Hydrogen at the focus of a hard spheroid

Let r₁ and r₂ be the distances from z = −1 and z = 1 on the axis. An electron is kept to r₁ + r₂ < 4, with ψ = 0 on the boundary and H = −½∇² − 1/r₂, in atomic units. Enclose E, the lowest level with L_z = 0, in the 3D continuum.

Bounds are rounded outwards (lower ones down, upper ones up), as are the least and greatest ratios before they are added. Gaps come from the printed numbers.

Removing the wall gives E ≥ −1/2. The ball of radius 1 about the nucleus fits inside, so a local-energy bound in it gives E ≤ 2.374. The ball of radius 3 contains the cavity, so a local-energy bound in it gives E ≥ −0.4240.

With ξ, η = (r₁ ± r₂)/2 and ψ = f(ξ)g(η), 2r₁r₂(H − ε)ψ/ψ = α(ξ) + β(η), where
  αf = (1 − ξ²)f″ − 2ξf′ − (2εξ² + 2ξ)f,
  βg = (η² − 1)g″ + 2ηg′ + (2εη² − 2η)g.
For positive f and g that vanish at the wall, min α + min β ≥ 0 proves E ≥ ε, and max α + max β ≤ 0 proves E ≤ ε, since (H − ε)ψ/ψ then has one sign (Barta). Put ξ = 1 + t in f and η = 1 − 2t in g, with derivatives in t from now on. When a quotient's numerator and denominator are expanded in t^j(1 − t)^(n − j), it is a weighted mean of the ratios of their coefficients.

At ε = 0.31:
  αf = −(2t + t²)f″ − (2 + 2t)f′ − (2.62 + 3.24t + 0.62t²)f, and a finite α needs f″(1) = −(4/3)f′(1),
  f = (1 − t)(137 − 65t + 5t² + t³) = 137 − 202t + 70t² − 4t³ − t⁴,
  α = (45.06 − 25.58t + 12.56t² + 1.48t³ − 6.34t⁴ − 0.62t⁵)/(137 − 65t + 5t² + t³),
  with ratios 45.06/137 ≈ 0.3289, 199.72/620 ≈ 0.3221, 360.84/1115 ≈ 0.3236, 336.28/996 ≈ 0.3376, 157.28/442 ≈ 0.3558, 26.56/78 ≈ 0.3405.
  βg = −(t − t²)g″ − (1 − 2t)g′ − (1.38 − 1.52t − 2.48t²)g,
  g = 46 − 50t + 7t² + 7t³ − 2t⁴,
  β = (−13.48 + 10.92t + 7.42t² − 7.02t³ − 9.24t⁴ + 14.32t⁵ − 4.96t⁶)/(46 − 50t + 7t² + 7t³ − 2t⁴),
  with ratios −13.48/46 ≈ −0.2930, −69.96/226 ≈ −0.3096, −140.18/447 ≈ −0.3136, −137.74/455 ≈ −0.3027, −78.78/251 ≈ −0.3139, −21.82/71 ≈ −0.3073, −2.04/8 ≈ −0.2550.
Since 0.322 − 0.314 > 0, E ≥ 0.31.

At ε = 0.33:
  αf = −(2t + t²)f″ − (2 + 2t)f′ − (2.66 + 3.32t + 0.66t²)f,
  f = (1 − t)(105 − 49t + 3t² + t³) = 105 − 154t + 52t² − 2t³ − t⁴,
  α = (28.7 − 18.26t + 9.4t² − 0.28t³ − 5.3t⁴ − 0.66t⁵)/(105 − 49t + 3t² + t³),
  with ratios 28.7/105 ≈ 0.2733, 125.24/476 ≈ 0.2631, 223.36/857 ≈ 0.2606, 205.36/766 ≈ 0.2681, 92.8/340 ≈ 0.2729, 13.6/60 ≈ 0.2267.
  βg = −(t − t²)g″ − (1 − 2t)g′ − (1.34 − 1.36t − 2.64t²)g,
  g = 109 − 114t + 8t² + 22t³ − 6t⁴,
  β = (−32.06 + 41t − 28t² + 40.44t³ − 60.92t⁴ + 49.92t⁵ − 15.84t⁶)/(109 − 114t + 8t² + 22t³ − 6t⁴),
  with ratios −32.06/109 ≈ −0.2941, −151.36/540 ≈ −0.2803, −303.9/1073 ≈ −0.2832, −302.76/1094 ≈ −0.2767, −178.5/603 ≈ −0.2960, −49.96/170 ≈ −0.2939, −5.46/19 ≈ −0.2874.
Since 0.274 − 0.276 < 0, E ≤ 0.33.

Polynomials fitted to flatten α and β do better, and are checked exactly. Numerical solutions guide the fits and each ε. The ranges are taken at ε ≈ E, and gaps are relative to the rise 0.821 above the free level.
degree | range of α | range of β | lower | upper | relative gap | seconds
2 | 1.9 | 0.12 | 0.1 | 1.2 | 1.3 | 0.2
3 | 0.091 | 0.037 | 0.290 | 0.367 | 0.094 | 0.2
4 | 0.0099 | 5.1e-4 | 0.3191 | 0.3240 | 0.0060 | 0.1
6 | 1.5e-5 | 8.2e-6 | 0.321317 | 0.321329 | 1.5e-5 | 0.09
8 | 1.1e-8 | 3.4e-8 | 0.321323539 | 0.321323561 | 2.7e-8 | 0.1
α and β approach the separation constants 0.2938 and −0.2938 (uncertified).

Varying the wall's ξ:
wall's ξ | lower | upper
1.7 | 1.08091 | 1.08092
2 | 0.32132 | 0.32133
2.4 | −0.11537 | −0.11536
2.8 | −0.30625 | −0.30624